Temple's bound as a function of the coupling for a linear rotor in an axial field

A linear rotor has H = L² + V with V = gP and P = −cos θ, in units of its rotational constant. E₀ is its lowest energy with L_z = 1. Enclose E₀ by explicit functions of a small g ≥ 0.

Bounds are rounded outwards (lower ones down, upper ones up). Percentage gaps come from the rounded numbers as printed.

Writing ψ = f(θ) sin θ e^(iϕ) turns H into −∇² + V on f, where ∇²f = f″ + 3f′ cot θ, with weight sin³θ, and V gains the constant 2. Put c = cos θ ∈ [−1, 1].

At g = 0, φ = 1 has energy 2 and the next level is 6. As
  P + 1 = 1 − c ≥ 0
the next level stays at or above 6 − g. Averaging over the normalized measure, ⟨cⁿ⁺²⟩/⟨cⁿ⟩ = (n + 1)/(n + 5) and odd moments vanish, so ⟨c²⟩ = 1/5 and ⟨c⁴⟩ = 3/35. Then
  ⟨P⟩ = ⟨−c⟩ = 0
  ⟨P²⟩ = ⟨c²⟩ = 1/5
so for g < 4, Temple's inequality puts E₀ between η = 2 and η − (1/5)g²/(4 − g).

The state f = (1 + gh)φ with h = c/4 has ⟨h⟩ = 0 and cancels the first order, leaving (H − η)f = g²Rφ with R = Ph = −c²/4. Here
  ⟨h²⟩ = ⟨c²/16⟩ = 1/80
  ⟨R⟩ = ⟨−c²/4⟩ = −1/20
  ⟨hR⟩ = ⟨−c³/16⟩ = 0
  ⟨R²⟩ = ⟨c⁴/16⟩ = 3/560
So the squared norm is N = 1 + g²/80, and the form of H − η is q = −g²/20. With Δ = 4 − g, Temple's inequality reads (Δq − g⁴⟨R²⟩)/(ΔN − q) ≤ E₀ − η ≤ q/N while ΔN > q, that is
  (−g²/5 + g³/20 − 3g⁴/560)/(4 − g + g²/10 − g³/80) ≤ E₀ − η ≤ (−g²/20)/(1 + g²/80)
Both sides start with the second-order term −g²/20.

At three couplings, the last bounds on E₀ and their gap as a share of the second-order term are
g | lower | upper | numerical (uncertified) | size of that term | gap
1/3 | 1.9944425 | 1.9944522 | 1.9944486 | 0.00556 | 0.17%
1 | 1.94968 | 1.95062 | 1.95033 | 0.0500 | 1.9%
2 | 1.7888 | 1.8096 | 1.8051 | 0.200 | 10%